Moment hierarchy for the spin-1/2 Heisenberg model on a four-coordinated tetragonal net, J = (1, −1)

Spins 1/2 sit on an infinite four-coordinated tetragonal net. Its 3D cell has eight sites (A1 to A8), and A8(0,−1,0) is A8 shifted by (0,−1,0) cells. Each cell's 16 bonds form two symmetry classes:
class 1, J₁ = 1: A1–A2, A1–A8(0,−1,0), A2–A6(−1,−1,−1), A3–A4(0,0,1), A3–A7, A4–A5, A5–A7(1,0,0), A6–A8 (making chains)
class 2, J₂ = −1: A1–A3, A1–A5, A2–A4, A2–A7(0,−1,−1), A3–A6, A4–A8(0,−1,−1), A5–A6, A7–A8 (making squares)
H = Σ J Sᵢ·Sⱼ counts each bond once, with ħ = 1. Bound the ground-state energy per site, e.

Bounds and proved ranges are rounded outwards (lower ends down, upper ends up), and a tiny safety margin can shift even round values. Gaps and percentages come from the printed numbers.

Let c₁, c₂ be the means of ⟨S·S⟩ over each class. Then e = c₁ − c₂. Adding angular momenta shows −c₂ ≥ −1/4 on a bond and 2c₁ ≥ −1 on a two-arm star (A1, A2, A8(0,−1,0)). Multiplying by 1 and 0.5 and summing gives e ≥ −0.7500.

Any state bounds e from above. These repeat a unit along the given cell vectors, perhaps with commuting or disjoint gates on top, so that interval arithmetic can evaluate them on the infinite lattice.
optimized unit | repeated by | e ≤
eight unentangled spins | (1,0,0) (0,1,0) (0,0,1) | −0.5 + 10⁻⁶
eight spins with 16 commuting gates exp(−iθSᶻSᶻ), one a bond, in local axes | (1,0,0) (0,1,0) (0,0,1) | −0.5776
two 12-site clusters | (1,1,0) (1,−1,1) (0,1,1) | −0.5738
two 12-site clusters joined by two 4-site and one 3-site gate | (1,1,3) (1,0,0) (0,1,0) | −0.5810

The matrix ⟨P†Q⟩ over any list of operators is positive semidefinite in every state. A ground state averaged over symmetries keeps its energy, so entries can be equated under translations and 16 point operations, and many vanish or coincide by spin symmetries and time reversal. Optimizing over the remaining entries, or moments, is a semidefinite program, whose dual certificate is verified in interval arithmetic. The list is centred on A1, with 1 included, and reach is the sum of an operator's sites' distances from the centre, in bonds. For example, with A1, A2, A3 as sites 0 to 2, the matrix's real part, summed over components, includes
P \ Q | S₀ | S₁ | S₂ | iS₀×S₁ | iS₀×S₂
S₀ | 3/4 | c₁ | c₂ | −c₁ | −c₂
S₁ | c₁ | 3/4 | ⟨S₁·S₂⟩ | c₁ | 0
S₂ | c₂ | ⟨S₁·S₂⟩ | 3/4 | 0 | c₂
iS₀×S₁ | −c₁ | c₁ | 0 | 3/8 − (1/2)c₁ | (1/2)⟨S₁·S₂⟩
iS₀×S₂ | −c₂ | 0 | c₂ | (1/2)⟨S₁·S₂⟩ | 3/8 − (1/2)c₂

rung | operators added (how many) | moments | e ≥ | relative gap to −0.5810 | uncertified c₁, c₂ | seconds
1 | Sᵢ to reach 1 (5) | 6 | −1.5001 | 158% | −0.75, 0.75 | <0.1
2 | Sᵢ to reach 4 (64) | 130 | −1.5001 | 158% | −0.75, 0.75 | <0.1
3 | Sᵢ·Sⱼ on bonds to reach 5 (40) | 258 | −0.7924 | 36% | −0.56, 0.24 | <0.1
4 | Sᵢ×Sⱼ on bonds to reach 5 (40) | 510 | −0.6329 | 8.9% | −0.42, 0.22 | 0.2
5 | rank-2 SᵢSⱼ on bonds to reach 5 (40) | 510 | −0.6329 | 8.9% | −0.42, 0.22 | 0.2
6 | products of spins two steps apart to reach 2 (45) | 962 | −0.6186 | 6.5% | −0.41, 0.21 | 0.6
7 | three-spin products to reach 2 (24) | 1313 | −0.6161 | 6.0% | −0.41, 0.21 | 1
8 | Sᵢ to reach 5 (112); Sᵢ×Sⱼ on bonds to reach 7 (88); products of spins two steps apart to reach 4 (153); three-spin products to reach 4 (84) | 4496 | −0.6081 | 4.7% | −0.40, 0.21 | 36
Rank 2 is the symmetric traceless part of the tensor product, and pairs two steps apart get all three products. Three-spin products live on connected triples, as Sᵢ(Sⱼ·Sₖ) and Sᵢ·(Sⱼ×Sₖ). The levels of a two-arm star require 2c₁ ≥ −1, but rungs 1, 2 and 3 have −1.50, −1.50 and −1.12. Rung 4 has −0.84.

Starting from rung 7's −0.6161, each group of operators is either dropped or extended by one shell, and the extensions' gains were used to choose rung 8:
operators | e ≥ if dropped | next reach (how many) | moments | e ≥ if extended
Sᵢ | −0.6371 | 5 (112) | 1849 | −0.6142
Sᵢ·Sⱼ on bonds | −0.6161 | 7 (88) | 1663 | −0.6161
Sᵢ×Sⱼ on bonds | −0.6314 | 7 (88) | 2013 | −0.6135
rank-2 SᵢSⱼ on bonds | −0.6161 | 7 (88) | 2363 | −0.6161
products of spins two steps apart | −0.6260 | 4 (153) | 2458 | −0.6139
three-spin products | −0.6186 | 3 (72) | 1622 | −0.6138
Dropping Sᵢ costs most, 0.021 or 60% of that rung's gap. Of the extensions that were run, that of Sᵢ×Sⱼ on bonds gains most, 0.0026 or 7.4% of that rung's gap. Adding Sᵢ·Sⱼ on bonds gained 0.7077 at first, but none of that is lost by dropping them now.

Rung 8 raises the −0.7500 worked out above to −0.6081, with a separate certificate that isn't printed. So −0.6081 ≤ e ≤ −0.5810, which is 0.0810 to 0.1081 below the unentangled state's −0.5. Quantum Monte Carlo on 1728 sites at temperature 1/40 gives an uncertified −0.5941 ± 0.0001, 52% of the way from the lower bound to the upper. Minimizing and maximizing a mean under rung 7 and e ≤ −0.5810 bounds it too.
symmetry-averaged mean | rung 8, uncertified | best trial state | proved range
c₁ | −0.403 | −0.380 | −0.452 to −0.335
c₂ | 0.206 | 0.201 | 0.129 to 0.246
S·S on A1–A6 (2 steps) | 0.192 | not run | 0.017 to 0.247
S·S on A1–A4 (2 steps) | −0.234 | not run | −0.337 to −0.109
S·S on A1–A8 (3 steps) | −0.201 | not run | −0.314 to −0.010
S·S on A1–A3(1,0,0) (3 steps) | 0.187 | not run | ≥ 0.007
S·S on A1–A6(−1,−1,0) (4 steps) | 0.194 | not run | not run

At other values of the spin S, rung 7 and a state with commuting gates, its repeating unit and angles chosen afresh for each row, give these bounds, beside the rung's uncertified means, all divided by S²:
S | e/S² ≥ | e/S² ≤ | relative gap | c₁ | c₂ | S·S on A1–A6
1 | −2.2030 | −2.1380 | 3.0% | −1.28 | 0.93 | 0.90
3/2 | −2.1279 | −2.0889 | 1.9% | −1.17 | 0.95 | 0.94
2 | −2.0931 | −2.0655 | 1.3% | −1.13 | 0.97 | 0.96
5/2 | −2.0731 | −2.0519 | 1.0% | −1.10 | 0.97 | 0.96
3 | −2.0602 | −2.0430 | 0.84% | −1.08 | 0.98 | 0.97